Whole electrons as constraints: methylmagnesium chloride (CH₃MgCl) as the Mg–C bond stretches, (8e, 7o)

The model geometry is C3v, with these bond lengths in Å: Mg–C 2.08; Mg–Cl 2.21; each C–H 1.10. Angles: C–Mg–Cl 180°, H1–C–Mg 111°. From there Mg–C is set to r = 2.08, 4.2, 5.2 and 6.7 Å, the pieces moving rigidly. At each point H is the Coulomb Hamiltonian of 8 electrons in the 7 active orbitals of a ¹A′ CASSCF/def2-SVP solution, with 15 inner orbitals (12 a′, 3 a″) kept full. This finite model is defined by its integrals in double precision, and its lower bounds say nothing about the continuum.

The active orbitals are rotated to diagonalize their Löwdin population on one side of the bond, A (C, H1, H2 and H3), assigned to A if that exceeds ½, and made natural within each side. At 6.7 Å, A has orbital 1 of these (Cs labels), where outer means beyond the valence shells:
1 (a′): on C; C 2p 86%, C 2s 12%
2 (a′): Cl 3s
3 (a″): Cl 3p
4 (a′): on Cl; Cl 3p 86%, Cl 3s 9%
5 (a′): on Mg; Mg 3s 77%, Mg 3p 18%
6 (a″): outer Cl d
7 (a′): outer Cl d

E(r) is H's lowest singlet eigenvalue, in millihartree (mEh) from −698.596 hartree, and the stretching energy is E(6.7 Å) − E(2.08 Å). Do the density-matrix lower bounds share out fractions of an electron, and what does it buy to forbid that?

Energy bounds are rounded outwards (lower ones down, upper ones up). The gaps and percentages that follow come from the printed numbers.

⟨H⟩ is linear in the one- and two-electron density matrices (the moments), so its minimum under conditions that every state obeys is a lower bound, here certified in interval arithmetic. The minimizing moments are called the optimum. With annihilators a, occupations n = a†a and their total N, ⟨B†B⟩ ≥ 0 for any linear combination B of monomials aa (D), a†a† (Q) or a†a (G). For aaa (T1) or a†aa (T2), the three-electron terms cancel in ⟨B†B + BB†⟩ ≥ 0. The moments are spin-invariant, and obey the sum rules ⟨X(N − 8)⟩ = ⟨XS_z⟩ = 0 for X = 1 or a†a.

A count K, meaning a sum of occupations with integer coefficients, has integer eigenvalues, so ⟨(K − j)(K − j − 1)⟩ ≥ 0 for every whole j. This cut is linear in the moments. It says that if ⟨K⟩ has the fractional part f, then K's variance is at least f(1 − f), where G only asks for 0.

Full CI gives a numerically exact trial state Ψ, and a stretching energy of 90.271 mEh. Each lower bound below is followed by its gap to the trial energy, as a share of that. N_A counts the active electrons on A, and is listed by its mean and variance (rounded and uncertified).
r | E ≤ | N_A in Ψ | E ≥ by DQG | its N_A | E ≥ by DQG+T1+T2 | its N_A
2.08 Å | −0.033 | 1.209, 0.366 | −1.380 (1.5%) | 1.209, 0.365 | −0.051 (0.020%) | 1.209, 0.366
4.2 Å | 84.960 | 1.005, 0.037 | 83.191 (2.0%) | 1.006, 0.037 | 84.927 (0.037%) | 1.005, 0.037
5.2 Å | 89.543 | 0.999, 0.004 | 87.831 (1.9%) | 0.999, 0.004 | 89.514 (0.032%) | 0.999, 0.004
6.7 Å | 90.238 | 1.000, 0.000 | 88.553 (1.9%) | 1.000, 0.000 | 90.211 (0.030%) | 1.000, 0.000
At 6.7 Å neither optimum clearly breaks the cut for N_A, but other counts can still be too sharp.

At 6.7 Å, Ψ has the leading weights |1222100⟩ 0.988, |1211111⟩ 0.0050, |1220102⟩ 0.0018, |1202120⟩ 0.0016 (digits are occupations), and the mean occupations 1.00, 2.00, 1.99, 1.99, 1.00, 0.01, 0.01. The DQG optimum has 1.00, 2.00, 1.99, 1.99, 1.00, 0.01, 0.01. A search over coefficients 0 and ±1 now adds, one at a time, cuts that are violated by over 0.001 (n with no arrow counts both spins). Each line describes the optimum under the cuts above it, only the first few are shown, and a sum marked ≈ was taken before rounding. From DQG, each line's cut is the best of up to six tried.

From DQG, where E ≥ 88.553:
K = n₂ + n₃ + n₄↑ + n₅ + n₆ + n₇ − n₁ has the mean 5.0065 and the variance 0.0054, below 0.0065×0.9935 = 0.0065 (in Ψ, 5.0062 and 0.0065). Imposing ⟨(K − 5)(K − 6)⟩ ≥ 0 gains next to nothing.

The lower bounds after a few rounds of such cuts, with the share of each gap that the cut for N_A alone closes, and that all of them close (– if the search found none violated by over 0.001 at the start, or there was no gap):
r | DQG and cuts | N_A alone | all cuts | DQG+T1+T2 and cuts | N_A alone | all cuts
2.08 Å | −1.348 (1.5%) | – | 2.4% | −0.051 (0.020%) | – | –
4.2 Å | 83.191 (2.0%) | – | – | 84.927 (0.037%) | – | –
5.2 Å | 87.831 (1.9%) | – | – | 89.514 (0.032%) | – | –
6.7 Å | 88.556 (1.9%) | – | 0.2% | 90.211 (0.030%) | – | –

At 6.7 Å, DQG with cuts (0.6 s, the whole search included) is still looser than DQG+T1+T2 without (2.1 s). In this orbital space the stretching energy is at least 88.553 − (−0.033) = 88.586 mEh by DQG, and at least 90.211 − (−0.033) = 90.244 by DQG+T1+T2.